Two-electron density-matrix bounds for the 2-fluoroallyl radical (C₃H₄F) with C1–C2 at 2.3 Å, (9e, 8o)

The model geometry is planar C2v, with these bond lengths in Å: C1–C2, C2–C3 1.38; C2–F 1.34; C1–H1, C3–H4 1.09; C1–H2, C3–H3 1.08. Angles: C3–C2–C1 126°, H1–C1–C2 121°, H2–C1–C2 120°. Dihedral: C3–C2–C1–H1 180°. From there C1–C2 is set to 2.3 Å, the pieces moving rigidly. H is the Coulomb Hamiltonian of 9 electrons in the 8 natural orbitals of a ²A″ CASSCF/6-31G solution, with 11 inner orbitals (11 a′) kept full. This finite model is defined by its integrals in double precision, and its lower bounds say nothing about the continuum.

Orbitals (Cs labels; main atomic weights):
1 (a″): F 2pπ
2 (a′): σ(C2–C3); C3 2p 39%, C2 2s 27%, C2 2p 23%
3 (a″): π(C2–C3); C3 2p 52%, C2 2p 46%
4 (a′): σ(C1–C2); C1 2p 38%, C2 2p 35%
5 (a″): C1 2pπ
6 (a′): σ*(C1–C2); C1 2p 37%, C2 2p 28%, C2 2s 16%
7 (a″): π*(C2–C3); C2 2p 50%, C3 2p 47%
8 (a′): σ*(C2–C3); C3 2p 28%, C2 2p 27%, C3 2s 22%

The determinant Φ with occupations |22221000⟩ and unpaired spins up lies at −215.0584 hartree. E is H's lowest doublet eigenvalue, in millihartree (mEh) from there, and −E will be called the correlation energy. How closely does each positivity condition bound E, and what does it forbid?

Energy bounds are rounded outwards (lower ones down, upper ones up). The gaps and percentages that follow come from the printed numbers, and are rounded down where marked ≥.

⟨H⟩ is linear in the one- and two-electron density matrices (the moments), so its minimum under conditions that every state obeys is a lower bound, here certified in interval arithmetic. The minimizing moments are called the optimum. With annihilators a, occupations n = a†a and their total N, ⟨B†B⟩ ≥ 0 for any linear combination B of monomials aa (D), a†a† (Q) or a†a (G). For aaa (T1) or a†aa (T2), the three-electron terms cancel in ⟨B†B + BB†⟩ ≥ 0. With S_z = S = 1/2, the sum rules are ⟨X(N↑ − 5)⟩ = ⟨X(N↓ − 4)⟩ = ⟨XS₊⟩ = 0 for X = 1 or a†a. They fix 10 ↑↑, 20 ↑↓ and 6 ↓↓ electron pairs, and 3, 12 and 6 hole pairs. The 1,524 distinct moments fill blocks of these sizes.
operators | A′ | A″
D, Q, ΔS_z = 0 | 32 | 32
D, Q, ΔS_z = ±1 | 12 | 16
G, ΔS_z = 0 | 64 | 64
G, ΔS_z = ±1 | 32 | 32
T1, ΔS_z = ±1/2 | 112 | 112
T1, ΔS_z = ±3/2 | 28 | 28
T2, ΔS_z = ±1/2 | 368 | 368
T2, ΔS_z = ±3/2 | 112 | 112

H couples Φ by V = 170 mEh to a function with occupations |22201200⟩ that lies Δ = 521 above it, so those two alone reach about Δ/2 − √(V² + Δ²/4) = −51. Full CI (1,176 ²A″ functions) gives a state Ψ with the leading weights |22221000⟩ 0.824, |22201200⟩ 0.072, |22021020⟩ 0.034, |22211100⟩ 0.034, |22111110⟩ 0.0093, |21121011⟩ 0.0081 and occupations 2.000, 1.979, 1.895, 1.798, 1.000, 0.203, 0.105, 0.020. Ψ proves E ≤ −131.079 and is numerically exact, so a lower bound's gap to that is its own slack. Among cheaper upper bounds, CISD (140 functions) gives −119.3, CISDT (492 functions) gives −122.2 and CISDTQ (919 functions) gives −130.84, with excitations counted by orbital occupations.

In the ladder, Pauli caps each spin orbital at one electron. An eigenvalue is the least value of a condition's mean square over B with coefficients of norm 1, and the last column has those below −10⁻⁵ of the next two conditions, at each optimum.
conditions | E ≥ | gap | gap over −E | seconds | eigenvalues
D | −5229 | 5097.921 | 3889% | 2.7 | Q −3.5, G −16
D+Pauli | −3153 | 3021.921 | 2305% | 2.9 | Q −1.0, G −5.1
DQ | −748 | 616.921 | 471% | 2.8 | G −1.5, T1 −0.49
DG | −148.40 | 17.321 | 13% | 3.7 | Q −0.057, T1 −0.054
DQG | −142.06 | 10.981 | 8.4% | 4.7 | T1 −0.015, T2 −0.023
DQG+T1 | −134.29 | 3.211 | 2.4% | 8.5 | T2 −0.0030
DQG+T2 | −131.665 | 0.586 | 0.45% | 53 | T1 −0.00006
DQG+T1+T2 | −131.661 | 0.582 | 0.44% | 60 | –

D alone lets orbital 2 [σ(C2–C3)] hold 4.46 electrons, and Pauli closes 41% of the D gap.

The D+Pauli optimum violates Q, for example on orbital 1 [F 2pπ]. For B = a†₁↑a†₁↓, B†B = (1−n₁↑)(1−n₁↓) = 1 − n₁↑ − n₁↓ + n₁↑n₁↓ has the rounded mean 0.000 in Ψ, but −0.990 in that optimum. In all, Q closes 80% of the D+Pauli gap. Imposing this inequality alone gives E ≥ −2816, or 14% of the gain from Q.

The DQ optimum violates G, for example on orbitals 3 [π(C2–C3)], 5 [C1 2pπ] and 7 [π*(C2–C3)]. Take B₁ = a†₃↓a₅↑ and B₂ = a†₇↓a₅↑.
rounded mean of | Ψ | DQ
B₁†B₁ = (1−n₃↓)n₅↑ = n₅↑ − n₃↓n₅↑ | 0.050 | 0.077
B₂†B₂ = n₅↑(1−n₇↓) = n₅↑ − n₅↑n₇↓ | 0.923 | 0.056
B₁†B₂ = −n₅↑a†₇↓a₃↓ | −0.022 | −0.435
In the last column the cross term's size exceeds the Cauchy–Schwarz limit √(0.077×0.056) = 0.066. For B = B₁ + B₂, ⟨B†B⟩ = 0.077 + 0.056 − 2×0.435 = −0.737, against 0.929 in Ψ. In all, G closes 98% of the DQ gap. Imposing this 2×2 block alone gains next to nothing. All of G on these 3 orbitals gives E ≥ −738, or 1.7% of the gain from G.

The DG optimum violates Q, for example on orbitals 4 [σ(C1–C2)] and 6 [σ*(C1–C2)]. For B = a†₄↑a†₆↑, B†B = (1−n₄↑)(1−n₆↑) = 1 − n₄↑ − n₆↑ + n₄↑n₆↑ has the mean 0.003 in Ψ, but −0.010 in that optimum. In all, Q closes 37% of the DG gap. Imposing this inequality alone gives E ≥ −147.75, or 10% of the gain from Q. All of Q on these 2 orbitals gives E ≥ −147.29, or 18% of that gain.

The DQG optimum violates T1, for example on orbitals 4 [σ(C1–C2)], 6 [σ*(C1–C2)] and 7 [π*(C2–C3)]. Take B₁ = a₇↑a₆↓a₆↑ and B₂ = a₇↑a₆↑a₄↓ (braces are anticommutators).
rounded mean of | Ψ | DQG
{B₁†, B₁} = n₆↑n₆↓n₇↑ + (1−n₆↑)(1−n₆↓)(1−n₇↑) = 1 − n₆↑ − n₆↓ − n₇↑ + n₆↑n₆↓ + n₆↑n₇↑ + n₆↓n₇↑ | 0.836 | 0.835
{B₂†, B₂} = n₄↓n₆↑n₇↑ + (1−n₄↓)(1−n₆↑)(1−n₇↑) | 0.008 | 0.000
{B₁†, B₂} = −[n₆↑n₇↑ − (1−n₆↑)(1−n₇↑)]a†₆↓a₄↓ = (1 − n₆↑ − n₇↑)a†₆↓a₄↓ | 0.068 | 0.076
In the last column B₂ has a mean square of about zero, which by Cauchy–Schwarz leaves no room for such a cross term. For B = B₁ − 7B₂, ⟨B†B + BB†⟩ = 0.835 + 49×0.000 − 14×0.076 = −0.229, against 0.276 in Ψ. In all, T1 closes 71% of the DQG gap. Imposing this 2×2 block alone gives E ≥ −141.99, or 0.9% of the gain from T1. All of T1 on these 3 orbitals gives E ≥ −141.83, or 3.0% of that gain.

The DQG optimum violates T2, for example on orbitals 3 [π(C2–C3)], 4 [σ(C1–C2)], 5 [C1 2pπ], 6 [σ*(C1–C2)] and 7 [π*(C2–C3)]. Take B₁ = a†₅↓a₅↑a₄↑, B₂ = a†₇↓a₄↑a₃↑ and B₃ = a†₄↓a₆↑a₄↑.
rounded mean of | Ψ | DQG
{B₁†, B₁} = n₄↑n₅↑(1−n₅↓) + (1−n₄↑)(1−n₅↑)n₅↓ = n₅↓ + n₄↑n₅↑ − n₄↑n₅↓ − n₅↑n₅↓ | 0.886 | 0.881
{B₂†, B₂} = n₃↑n₄↑(1−n₇↓) + (1−n₃↑)(1−n₄↑)n₇↓ | 0.863 | 0.868
{B₃†, B₃} = n₄↑(1−n₄↓)n₆↑ + (1−n₄↑)n₄↓(1−n₆↑) | 0.030 | 0.025
{B₁†, B₂} = [n₄↑ + (1−n₄↑)]a†₅↑a†₇↓a₅↓a₃↑ = a†₅↑a†₇↓a₅↓a₃↑ | 0.015 | 0.020
{B₁†, B₃} = −[n₄↑ + (1−n₄↑)]a†₄↓a†₅↑a₆↑a₅↓ = −a†₄↓a†₅↑a₆↑a₅↓ | −0.145 | −0.152
{B₂†, B₃} = [n₄↑ + (1−n₄↑)]a†₃↑a†₄↓a₇↓a₆↑ = a†₃↑a†₄↓a₇↓a₆↑ | −0.057 | −0.082
For B = B₁ + B₂ + 7B₃, the last column gives ⟨B†B + BB†⟩ = 0.881 + 0.868 + 49×0.025 + 2×0.020 − 14×0.152 − 14×0.082 = −0.262, against 0.421 in Ψ. In all, T2 closes 95% of the DQG gap. Imposing this 3×3 block alone gives E ≥ −141.70, or 3.5% of the gain from T2. All of T2 on these 5 orbitals gives E ≥ −139.40, or 26% of that gain.

The DQG+T1 optimum violates T2, for example on orbitals 1 [F 2pπ] and 5 [C1 2pπ]. For B = a†₁↓a₅↑a₁↑, {B†, B} = n₁↑(1−n₁↓)n₅↑ + (1−n₁↑)n₁↓(1−n₅↑) = n₁↓ − n₁↑n₁↓ + n₁↑n₅↑ − n₁↓n₅↑ has the mean 0.000058 in Ψ, but −0.000005 in that optimum. In all, T2 closes 82% of the DQG+T1 gap. Imposing this inequality alone gains next to nothing. All of T2 on these 2 orbitals gains next to nothing.

The optima's moments, here and above, are uncertified. In this selection, n with no arrow counts both spins, and S is an orbital's spin.
rounded mean of | Ψ | DQG+T1+T2 | DQG+T1 | DQG | DQ
n₁ | 2.000 | 2.000 | 2.000 | 1.999 | 1.981
n₂ | 1.979 | 1.979 | 1.977 | 1.976 | 1.533
n₃ | 1.895 | 1.893 | 1.887 | 1.869 | 1.165
n₄ | 1.798 | 1.797 | 1.796 | 1.797 | 1.092
n₅ | 1.000 | 1.000 | 1.000 | 1.000 | 1.000
n₆ | 0.203 | 0.204 | 0.209 | 0.213 | 0.927
n₇ | 0.105 | 0.107 | 0.110 | 0.122 | 0.837
n₈ | 0.020 | 0.020 | 0.021 | 0.023 | 0.464
a†₆↑a†₆↓a₄↓a₄↑ | −0.258 | −0.258 | −0.259 | −0.261 | −0.105
a†₇↑a†₇↓a₃↓a₃↑ | −0.192 | −0.192 | −0.196 | −0.202 | −0.073
a†₈↑a†₈↓a₂↓a₂↑ | −0.058 | −0.059 | −0.062 | −0.071 | −0.091
S₄·S₅ | −0.017 | −0.017 | −0.017 | −0.020 | −0.078
S₄·S₆ | 0.009 | 0.009 | 0.008 | 0.007 | 0.058

So −131.661 ≤ E ≤ −131.079. CISD provably holds at least 119.3/142.06 ≥ 83.9% of the correlation energy by DQG, and 119.3/131.661 ≥ 90.6% by DQG+T1+T2.